Casimir inequalities for the spin-2 Heisenberg bond-alternating chain

Each cell n ∈ ℤ has spins aₙ and bₙ of length 2 (ħ = 1), and

H = Σₙ [aₙ·bₙ − bₙ·aₙ₊₁].

Bound the ground-state energy per cell, e, in exact rationals by adding angular momenta.

Bounds and percentage ranges are rounded outwards (lower ends down, upper ends up). The gap and percentages come from the printed bounds.

Averaged over n, let x = ⟨aₙ·bₙ⟩ and y = ⟨bₙ·aₙ₊₁⟩, so that e = x − y. A block here is two groups of spins, with one coupling inside each and one between them. The pairs in a group of total length A add up to [A(A + 1) − Σs(s + 1)]/2, and groups of lengths A ≥ B have a scalar product in [−B(A + 1), AB]. A block's lowest level is a linear inequality on the means, and a linear program combines these.

Single bonds give x ≥ −6 and y ≤ 4, so e ≥ −6 − 4 = −10. Such blocks of three, four, five or six gain nothing in x and y alone.

All two-group blocks of up to six among seven consecutive spins (ordered a₁, b₁, a₂, …), with 9 unknowns, stay at −10.

From above, take products of blocks in which two groups at full length are coupled to their least total spin. The projection theorem gives the moments, and a bond between blocks has their product. Periods of 1, 2, 3 and 4 cells were searched.
- Single spins, repeated every two cells: point a₁, b₂ up and b₁, a₂ down. Then x = −4 and y = 4, so e ≤ −8.
- Pairs: nothing lower was found.
- Up to five spins: nothing lower was found.

Numerically, weighted clusters of 6 spins certify e ≥ −8.941 (0.1 s for the best cluster tried), and a matrix-product state of bond dimension 32 certifies e ≤ −8.834 (0.9 s). The gap between the rational bounds −10 and −8 is 2.00, about 23% of |e| ≈ 8.834. By the numerical bounds, the rational lower bound's own error is 52 to 59% of that gap.

The matrix-product state has x = −5.131 and y = 3.703 (uncertified). Its excess over −10 is the sum of each inequality's slack times its multiplier:

inequality | slack | multiplier | product
x ≥ −6 | 0.869 | 1 | 0.869
y ≤ 4 | 0.297 | 1 | 0.297

These products, from the rounded means, add up to 1.166.